Stacking of close-packed layers, with J₁, J₂, J₃, J₄, J₅ and K

An infinite stack of close-packed layers has each layer in position A, B or C, unlike the one below. Let σᵢ = +1 if the step to layer i is A→B, B→C or C→A, and −1 otherwise. The energy is the sum over i of w = −J₁σᵢ₋₁σᵢ − J₂σᵢ₋₂σᵢ − J₃σᵢ₋₃σᵢ − J₄σᵢ₋₄σᵢ − J₅σᵢ₋₅σᵢ − Kσᵢ₋₃σᵢ₋₂σᵢ₋₁σᵢ. Bound the least energy per layer, E₀, over all sequences, for (J₁, J₂, J₃, J₄, J₅, K) = (1, 1, −2, 1, 2, −2), (3, −4, 1, −5, 3, 4) and (1, −3, 1, −1, 1, −1).

Call a layer h if its two neighbours have the same position, and c otherwise. Then σ changes sign exactly at the h layers, so the letters fix every term. A sequence is a walk v → v′ on 16 states, the last four symbols, and w(x) is the cost of appending x. For any function u, u(v′) − u(v) telescopes, so E₀ ≥ min [w + u(v′) − u(v)] over all steps. Any cycle's mean cost is an upper bound, and the best u reaches the minimum mean cycle.

For (1, 1, −2, 1, 2, −2), no step is cheaper than appending c to chhc, so E₀ ≥ −1 − 1 − 2 − 1 − 2 − 2 = −9. Howard's policy iteration chooses one step p from each state, at first the cheapest. It keeps the best cycle, reroutes the states that miss it, and solves u(v) = w − (cycle mean) + u(v′) along p. The next round takes the steps of least w + u(v′). The table gives each round's p, after rerouting, and its u.

v | w(c) | w(h) | p₁ | u₁ | p₂ | u₂
cccc | −1 | 1 | h | 2 | h | 22/5
ccch | 3 | −3 | h | −2 | h | 0
cchc | −3 | 3 | c | 0 | c | 14/5
cchh | −3 | 3 | c | −2 | c | −2/5
chcc | 5 | −5 | h | 0 | h | 12/5
chch | −3 | 3 | c | −4 | c | −4/5
chhc | −9 | 9 | c | −2 | c | −4/5
chhh | 3 | −3 | h | 4 | h | 6
hccc | 3 | −3 | h | −2 | h | 2/5
hcch | −1 | 1 | c | 2 | h | 4
hchc | −7 | 7 | c | −4 | c | −6/5
hchh | 1 | −1 | h | 6 | c | 18/5
hhcc | 1 | −1 | h | 4 | c | 24/5
hhch | 1 | −1 | h | 8 | c | 16/5
hhhc | −5 | 5 | c | 2 | c | 16/5
hhhh | −1 | 1 | c | 4 | c | 28/5

Gaps are relative to the full range of the energy per layer, from the minimum to the maximum mean cycle, 38/5.
Round 1: repeating (chc) = 6H gives E₀ ≤ −3. The worst step, hhch → hchc, gives E₀ ≥ 1 − 4 − 8 = −11, a gap of 105%.
Round 2: repeating (hccch) = 5H gives E₀ ≤ −17/5. Take u = u₂. Then no excess Δ = w + u(v′) − u(v) + 17/5 is negative:

v | u | Δ(c) | Δ(h)
cccc | 22/5 | 12/5 | 0
ccch | 0 | 46/5 | 0
cchc | 14/5 | 0 | 14/5
cchh | −2/5 | 0 | 64/5
chcc | 12/5 | 32/5 | 0
chch | −4/5 | 0 | 54/5
chhc | −4/5 | 0 | 82/5
chhh | 6 | 18/5 | 0
hccc | 2/5 | 52/5 | 0
hcch | 4 | 6/5 | 0
hchc | −6/5 | 0 | 54/5
hchh | 18/5 | 0 | 24/5
hhcc | 24/5 | 0 | 8/5
hhch | 16/5 | 0 | 14/5
hhhc | 16/5 | 0 | 42/5
hhhh | 28/5 | 0 | 22/5

Δ vanishes along cchh → chhc → hhcc → hccc → ccch → cchh, which repeats (ccchh), the polytype 5H with layers ABCAB, so E₀ = (3K − J₁ − J₂ − J₃ − J₄ − 5J₅)/5 = −17/5. No other cycle ties. A cheapest fault, …(ccchh) cchh (ccchh)…, pays 8/5 on hhcc → hcch. Now vary J₂ alone. As E₀ is concave, certificates at the crossings and limits (not shown) prove the whole table.

a ground state | E₀ | range
(ch) = 4H | 1 + J₂ | J₂ ≤ −21/2
(cchch) = 15R | (3J₂ − 16)/5 | −21/2 ≤ J₂ ≤ −1/2
(cch) = 6H | (J₂ − 10)/3 | −1/2 ≤ J₂ ≤ 1/4
(ccchh) = 5H | (−16 − J₂)/5 | 1/4 ≤ J₂ ≤ 4
(c) = 3C | −J₂ | J₂ ≥ 4

For (3, −4, 1, −5, 3, 4), no step is cheaper than appending c to hcch, so E₀ ≥ −3 − 4 + 1 − 5 − 3 − 4 = −18.

v | w(c) | w(h) | p₁ | u₁ | p₂ | u₂
cccc | −2 | 2 | h | 8 | h | 8
ccch | −12 | 12 | c | 0 | c | 0
cchc | 4 | −4 | h | 6 | h | 6
cchh | −2 | 2 | c | 12 | h | 10
chcc | −6 | 6 | c | 2 | c | 2
chch | −8 | 8 | c | 4 | c | 4
chhc | 8 | −8 | h | 8 | h | 8
chhh | −6 | 6 | c | 2 | c | 2
hccc | 4 | −4 | h | 2 | h | 2
hcch | −18 | 18 | c | −6 | c | −6
hchc | −2 | 2 | c | 6 | c | 6
hchh | 4 | −4 | h | 4 | h | 4
hhcc | −12 | 12 | c | −4 | c | −4
hhch | −2 | 2 | c | 10 | c | 10
hhhc | 14 | −14 | h | 2 | h | 2
hhhh | −12 | 12 | c | −4 | c | −4

Gaps are relative to the full range, 18.
Round 1: repeating (chccch) = 18R gives E₀ ≤ −6. The worst step, cchh → chhh, gives E₀ ≥ 2 + 2 − 12 = −8, a gap of 11%.
Round 2: repeating (chccch) = 18R gives E₀ ≤ −6. Take u = u₂. Then no excess Δ = w + u(v′) − u(v) + 6 is negative:

v | u | Δ(c) | Δ(h)
cccc | 8 | 4 | 0
ccch | 0 | 0 | 28
cchc | 6 | 6 | 0
cchh | 10 | 2 | 0
chcc | 2 | 0 | 4
chch | 4 | 0 | 14
chhc | 8 | 2 | 0
chhh | 2 | 0 | 6
hccc | 2 | 16 | 0
hcch | −6 | 0 | 40
hchc | 6 | 0 | 6
hchh | 4 | 14 | 0
hhcc | −4 | 0 | 16
hhch | 10 | 0 | 2
hhhc | 2 | 14 | 0
hhhh | −4 | 0 | 18

Δ vanishes along chch → hchc → chcc → hccc → ccch → cchc → chch, which repeats (ccchch), the polytype 18R with layers ABCABACABCACBCABCB, so E₀ = (J₂ + J₃ + J₄ − J₁ − J₅ − K)/3 = −6. No other cycle ties. A cheapest fault, …(ccchch) cchch (ccchch)…, pays 4 on chcc → hcch. Now vary J₂ alone.

a ground state | E₀ | range
(ch) = 4H | 1 + J₂ | J₂ ≤ −19/2
(cchch) = 15R | (3J₂ − 14)/5 | −19/2 ≤ J₂ ≤ −7
(ccchch) = 18R | (J₂ − 14)/3 | −7 ≤ J₂ ≤ −5/2
(chhh) = 8H | −11/2 | −5/2 ≤ J₂ ≤ −1/2
(c) = 3C | −6 − J₂ | J₂ ≥ −1/2

For (1, −3, 1, −1, 1, −1), no step is cheaper than appending c to hhhh, so E₀ ≥ −1 − 3 − 1 − 1 − 1 − 1 = −8.

v | w(c) | w(h) | p₁ | u₁
cccc | 2 | −2 | h | 0
ccch | −2 | 2 | c | 0
cchc | 2 | −2 | h | 0
cchh | −6 | 6 | c | −2
chcc | 2 | −2 | h | −2
chch | −2 | 2 | c | 0
chhc | 2 | −2 | h | 2
chhh | −6 | 6 | c | −4
hccc | 4 | −4 | h | −2
hcch | −4 | 4 | c | −2
hchc | 0 | 0 | c | 0
hchh | −4 | 4 | c | 0
hhcc | 0 | 0 | c | 0
hhch | 0 | 0 | c | 2
hhhc | 4 | −4 | h | 0
hhhh | −8 | 8 | c | −6

Round 1: repeating (hcchc) = 15R gives E₀ ≤ −2. Take u = u₁. Then no excess Δ = w + u(v′) − u(v) + 2 is negative:

v | u | Δ(c) | Δ(h)
cccc | 0 | 4 | 0
ccch | 0 | 0 | 2
cchc | 0 | 2 | 0
cchh | −2 | 0 | 6
chcc | −2 | 4 | 0
chch | 0 | 0 | 4
chhc | 2 | 2 | 0
chhh | −4 | 0 | 6
hccc | −2 | 8 | 0
hcch | −2 | 0 | 6
hchc | 0 | 0 | 2
hchh | 0 | 0 | 2
hhcc | 0 | 0 | 0
hhch | 2 | 0 | 0
hhhc | 0 | 6 | 0
hhhh | −6 | 0 | 10

Δ vanishes along hchh → chhc → hhch → hchh, which repeats (chh), the polytype 9R with layers ABCBCACAB, so E₀ = (J₁ + J₂ − 3J₃ + J₄ + J₅ + K)/3 = −2. The only other such cycle, (cchch) = 15R, shares no state with it, so there is no residual entropy. Now vary J₂ alone.

a ground state | E₀ | range
(ch) = 4H | 2 + J₂ | J₂ ≤ −11/2
(cchch) = 15R | (3J₂ − 1)/5 | −11/2 ≤ J₂ ≤ −3
(chh) = 9R | (J₂ − 3)/3 | −3 ≤ J₂ ≤ −3/2
(ccchh) = 5H | (−9 − J₂)/5 | −3/2 ≤ J₂ ≤ 1
(c) = 3C | −1 − J₂ | J₂ ≥ 1